Certified bond orders and spin correlations of a C₁₂H₁₂ hydrocarbon with one octagon in the Pariser–Parr–Pople model

The molecule is C₁₂H₁₂, with the SMILES C=C1C=CC(=C)C(=C)C=CC1=C. Its 12 carbons, numbered in that order, have one π orbital each, and the 12 bonds are 1–2–3–4–5–6, 7–8, 9–10–11–12, 2–11, 5–7 and 7–9. The Hamiltonian is H = −Σ tᵢⱼhᵢⱼ + U Σ nᵢ↑nᵢ↓ + Σ Vᵢⱼ(nᵢ − 1)(nⱼ − 1), where hᵢⱼ = Σσ (c†ᵢσ cⱼσ + h.c.) hops along a bond. The hopping tᵢⱼ is 2.2 eV on 2–3, 2–11, 4–5, 5–7, 7–9 and 10–11, and 2.6 eV on the other bonds, with U = 8 eV. The geometry is idealized as flat, with bonds of 1.4 Å, regular rings and radial bonds from the rings. The last sum has each pair of atoms once. At r Å apart, Vᵢⱼ is the screened form U/(2√(1 + 0.6117r²)) rounded to 0.01 eV, which at the shortest distances gives 2.70 eV at 1.40 Å, 1.93 eV at 2.328 Å and 1.84 eV at 2.47 Å.

Consider the lowest state of this finite lattice model with 12 π electrons and total spin S = Sᶻ = 0, or the equal mixture if there are several. We bound its expectation values of 10 local operators X, such as h₃₄, n₁↑n₁↓ and S₁·S₂. A bond's order is ⟨hᵢⱼ⟩/2.

Bounds are rounded outwards (lower ones down, upper ones up). Ratios and percentages come from the printed numbers.

The Hückel levels are ±5.283, ±4.419, ±3.762, ±2.082, ±1.598 and ±1.057 eV, so 12 free electrons close a shell below a gap of 2.114 eV. Atom by atom, the frontier orbitals are (0.41, 0.17, −0.24, −0.24, 0.17, 0.41, −0.17, −0.41, 0.24, 0.24, −0.17, −0.41) at −1.057 eV and (0.41, −0.17, −0.24, 0.24, 0.17, −0.41, 0.17, −0.41, 0.24, −0.24, −0.17, 0.41) at 1.057 eV. A Lanczos vector of spin 0 over 853,776 determinants shows that the lowest singlet has ⟨H⟩ ≤ −23.2601 eV, against −20.5475 eV for the best determinant found, a correlation energy of 2.7126 eV. So that singlet's ⟨X⟩ lies between the least and greatest values over all moments that obey its ceiling on ⟨H⟩, make ⟨A†B⟩ a positive semidefinite matrix, and have ⟨A†Z⟩ = 0 for Z = Σnᵢ − 12 and the total Sᶻ and S⁺. They are also invariant under spin rotations, particle–hole conjugation and the four permutations of the atoms that preserve H. A and B run over 1, cᵢσ, nᵢ, nᵢ↑nᵢ↓, cᵢ↑cᵢ↓ and the spins Sᵢ and the families below, together with adjoints, spin-rotated images and i ↔ j.

level | added | moments | ⟨H⟩ ≥ | room under the ceiling | room/correlation energy | seconds for all X
1 | nᵢ↓cᵢ↑ on the 12 atoms | 126 | −25.5127 | 2.2526 | 83% | 1.1
2 | c†c and cc on all 66 pairs (the D, Q and G conditions); Sᶻᵢcⱼ↑ + S⁻ᵢcⱼ↓ on the 12 bonds | 959 | −23.5301 | 0.2700 | 10% | 50
3 | nᵢcⱼ↑ on the 12 bonds; c†ⱼ↓cᵢ↑cᵢ↓ on the 12 bonds; Sᶻᵢcₖ↑ + S⁻ᵢcₖ↓ on the 16 pairs i, k two bonds apart | 1552 | −23.4154 | 0.1553 | 5.7% | 88
4 | stationarity conditions, ⟨[H, A†B]⟩ = 0, true of any eigenstate, for A and B of the form cᵢ↑ or nᵢ↓cᵢ↑ | 1576 | −23.4151 | 0.1550 | 5.7% | 97

Each end of each interval on ⟨X⟩ has its own verified certificate.

X | free electrons | level 1 | level 2 | level 3 | level 4 | symmetry-averaged trial state
h₁₂ | 1.713 | [0.81, 1.89] | [1.33, 1.72] | [1.401, 1.689] | [1.429, 1.663] | 1.591
h₂₃ | 0.772 | [0.18, 1.45] | [0.48, 0.93] | [0.522, 0.863] | [0.590, 0.796] | 0.657
h₂,₁₁ | 0.666 | [−0.13, 1.45] | [0.36, 0.92] | [0.419, 0.843] | [0.512, 0.744] | 0.604
h₃₄ | 1.705 | [0.52, 1.95] | [1.29, 1.76] | [1.374, 1.727] | [1.405, 1.698] | 1.593
h₃₄ − h₂,₁₁ | 1.039 | [−0.37, 1.76] | [0.54, 1.27] | [0.658, 1.205] | [0.746, 1.117] | 0.989
n₁↑n₁↓ | 0.250 | [0.02, 0.25] | [0.093, 0.170] | [0.104, 0.163] | [0.105, 0.163] | 0.137
n₂↑n₂↓ | 0.250 | [0.07, 0.32] | [0.133, 0.199] | [0.143, 0.194] | [0.144, 0.193] | 0.169
S₁·S₂ | −0.275 | [−0.66, 0.66] | [−0.493, −0.335] | [−0.479, −0.359] | [−0.471, −0.369] | −0.431
S₁·S₃ | 0.000 | [−0.67, 0.67] | [−0.034, 0.110] | [−0.011, 0.095] | [−0.010, 0.095] | 0.047
S₂·S₁₁ | −0.042 | [−0.64, 0.64] | [−0.18, 0.03] | [−0.147, 0.001] | [−0.143, −0.001] | −0.063

Level 2 proves that bond 3–4 has a higher order than 2–11, that the interaction lowers ⟨n₁↑n₁↓⟩, that the interaction lowers ⟨S₁·S₂⟩ and that the interaction lowers ⟨n₂↑n₂↓⟩. No level proves that the spins on atoms 1 and 3 are ferromagnetically correlated, as in the trial state. Subtracting level 4's intervals of h₃₄ and h₂,₁₁ would give [0.661, 1.186], 1.42 times as wide as bounding the difference itself. Stationarity narrows the intervals by 1% for S₁·S₃ up to 45% for h₂,₁₁.

A worse trial state raises the ceiling. At level 3 the interval for h₂,₁₁ then grows like this:

ceiling raised by | room | interval | width/√room
0 | 0.1553 | [0.419, 0.843] | 1.1
0.2 | 0.3553 | [0.311, 0.951] | 1.1
0.5 | 0.6553 | [0.197, 1.063] | 1.1
2 | 2.1553 | [−0.156, 1.393] | 1.1

From the first row to the third, the width goes as the room to the power 0.50, near the ½ expected if the least energy at fixed ⟨X⟩ is quadratic in ⟨X⟩.